Contact forces on a line: energy bounds for ABC with masses 1 : 2 : 1

Particles on a continuous line, at zero total momentum, have H = Σpᵢ²/2mᵢ − Σgᵢⱼ δ(xᵢ − xⱼ), with ħ = 1, masses m_A = 1, m_B = 2 and m_C = 1, and couplings g_AC = 0, g_BC = 1 and g_AB = 1, 2 or 5. Bound the bottom E of the spectrum of ABC, and test its stability.

Bounds given as decimals are rounded outwards (lower ones down, upper ones up), and decimal values of ε down. Percentages come from the printed numbers.

Pairs. If the kinetic energy is shared out as Σaᵢⱼpᵢⱼ², with pᵢⱼ conjugate to xᵢ − xⱼ, each attractive pair contributes at least −g²/4a. With μ the reduced mass, the naive a = 1/(4μ) drops the pairs' overall motion, and Hall and Post's a = (mᵢ + mⱼ)/(2μΣm) does not. Their optimized version also mixes spectators' momenta into each pᵢⱼ (particles are numbered alphabetically). Percentages are gaps to the best upper bound, relative to its size.
For g_AB = 1, the attractive pairs AB and BC get a = (3/8, 3/8) and E ≥ −2/3 − 2/3 = −4/3 (97%), or a = (9/16, 9/16) and E ≥ −4/9 − 4/9 = −8/9 (31%). With p₁₂ = (p₁ − p₂)/2 − (21/64)p₃ and p₂₃ = (p₂ − p₃)/2 + (21/64)p₁, the shares can be a = (0.72817, 0.72817), rounded down, and E ≥ −0.6867 (1.2%).
For g_AB = 2, the attractive pairs AB and BC get a = (3/8, 3/8) and E ≥ −8/3 − 2/3 = −10/3 (98%), or a = (9/16, 9/16) and E ≥ −16/9 − 4/9 = −20/9 (32%). With p₁₂ = (p₁ − p₂)/2 − (4/17)p₃ and p₂₃ = (p₂ − p₃)/2 + (101/238)p₁, the shares can be a = (0.7459, 0.6969), rounded down, and E ≥ −1.700 (0.77%).
For g_AB = 5, the attractive pairs AB and BC get a = (3/8, 3/8) and E ≥ −50/3 − 2/3 = −52/3 (99%), or a = (9/16, 9/16) and E ≥ −100/9 − 4/9 = −104/9 (33%). With p₁₂ = (p₁ − p₂)/2 − (17/94)p₃ and p₂₃ = (p₂ − p₃)/2 + (913/1886)p₁, the shares can be a = (0.7498, 0.6731), rounded down, and E ≥ −8.707 (0.11%).

Orderings. Cut space into the orderings of the particles, and split each contact's g into shares y and y′ for the two orderings that meet there. In one ordering, give the particles numbers u that step up by y from left to right. Completing the squares |∂ᵢΨ + 2mᵢuᵢΨ|², with Σmu shifted to 0, absorbs those shares and leaves the energy ε = −2[Σmu² − (Σmu)²/Σm], so E ≥ min ε. One choice is y = g/2. Another is Barta's, 2mᵢuᵢ = −∂ᵢ ln ψ for ψ = exp(−Σκᵢⱼ|xᵢ − xⱼ|) with κ = μg, and then ε is ψ's local energy. Mirror images are counted together.
For g_AB = 1, κ = 2/3 (AB), 0 (AC) and 2/3 (BC).
ordering | ε for y = g/2 | 2mu from ψ | its ε
ABC | −1 | −2/3, 0, 2/3 | −4/9
ACB | −1/2 | −2/3, −2/3, 4/3 | −8/9
BAC | −1/2 | −4/3, 2/3, 2/3 | −8/9
Halving is limited by ABC, where u = (0, 1/2, 1) and E ≥ −2[3/2 − 2²/4] = −1 (47%). Barta's choice is limited by ACB, and gives E ≥ −8/9 (31%).
For g_AB = 2, κ = 4/3 (AB), 0 (AC) and 2/3 (BC).
ordering | ε for y = g/2 | 2mu from ψ | its ε
ABC | −19/8 | −4/3, 2/3, 2/3 | −11/9
ACB | −1/2 | −4/3, −2/3, 2 | −19/9
BAC | −2 | −2, 4/3, 2/3 | −19/9
Halving is limited by ABC, where u = (0, 1, 3/2) and E ≥ −2[17/4 − (7/2)²/4] = −19/8 (41%). Barta's choice is limited by ACB, and gives E ≥ −19/9 (25%).
For g_AB = 5, κ = 10/3 (AB), 0 (AC) and 2/3 (BC).
ordering | ε for y = g/2 | 2mu from ψ | its ε
ABC | −11 | −10/3, 8/3, 2/3 | −68/9
ACB | −1/2 | −10/3, −2/3, 4 | −88/9
BAC | −25/2 | −4, 10/3, 2/3 | −88/9
Halving is limited by BAC, where u = (0, 5/2, 5/2) and E ≥ −2[25/2 − 5²/4] = −25/2 (44%). Barta's choice is limited by ACB, and gives E ≥ −88/9 (12%).

Best shares. Maximizing min ε, with y + y′ ≥ g at each contact, is a convex problem, whose solution is rounded here. The last column compares its multipliers with the orderings' probabilities in the best one-term trial state, each rounded so that they add up to 1. For g_AB = 1:
ordering | y | ε | probability
ABC | 0.414, 0.414 | −0.6856 | 0.414 / 0.474
ACB | 0, 0.586 | −0.6868 | 0.293 / 0.263
BAC | 0.586, 0 | −0.6868 | 0.293 / 0.263
So E ≥ −0.6868, and with six decimals in y, E ≥ −0.6863 (1.1%, 0.06 s).
For g_AB = 2:
ordering | y | ε | probability
ABC | 0.962, 0.236 | −1.699 | 0.429 / 0.472
ACB | 0.273, 0.764 | −1.697 | 0.199 / 0.181
BAC | 1.038, −0.273 | −1.700 | 0.372 / 0.347
So E ≥ −1.700, and with six decimals in y, E ≥ −1.699 (0.71%, 0.02 s).
For g_AB = 5:
ordering | y | ε | probability
ABC | 2.492, −0.298 | −8.706 | 0.464 / 0.479
ACB | 1.21, 1.298 | −8.707 | 0.098 / 0.091
BAC | 2.508, −1.21 | −8.707 | 0.438 / 0.430
So E ≥ −8.707, and with six decimals in y, E ≥ −8.7064 (0.10%, 0.01 s).

Upper bounds. The state exp(−Σ c × gap between neighbours) is continuous if each rate c depends only on the two groups that the gap separates, and an ordering then has weight Π1/c, as does its mirror image.
For g_AB = 1, ψ has c = 2/3 (A|BC), 4/3 (B|AC) and 2/3 (C|AB), and the weighted mean of its ε gives E ≤ −2/3. Rates (0.72, 1.3, 0.72) give −0.6738, and a sum of six such terms gives −0.6785 (0.4 s).
For g_AB = 2, ψ has c = 4/3 (A|BC), 2 (B|AC) and 2/3 (C|AB), and the weighted mean of its ε gives E ≤ −5/3. Rates (1.4, 1.9, 0.73) give −1.680, and a sum of six such terms gives −1.687 (0.9 s).
For g_AB = 5, ψ has c = 10/3 (A|BC), 4 (B|AC) and 2/3 (C|AB), and the weighted mean of its ε gives E ≤ −26/3. Rates (3.5, 3.9, 0.74) give −8.6906, and a sum of six such terms gives −8.6976 (1.2 s).

Result. The same method bounds the fragments, whose energies are the break-up thresholds. For g_AB = 1, −0.6863 ≤ E ≤ −0.6785. The thresholds obey E(AB) ≥ −1/3, E(BC) ≥ −1/3 and E(AC) ≥ 0, so ABC is stable by at least 0.34. For g_AB = 2, −1.699 ≤ E ≤ −1.687. The thresholds obey E(AB) ≥ −4/3, E(BC) ≥ −1/3 and E(AC) ≥ 0, so ABC is stable by at least 0.35. For g_AB = 5, −8.7064 ≤ E ≤ −8.6976. The thresholds obey E(AB) ≥ −25/3, E(BC) ≥ −1/3 and E(AC) ≥ 0, so ABC is stable by at least 0.36.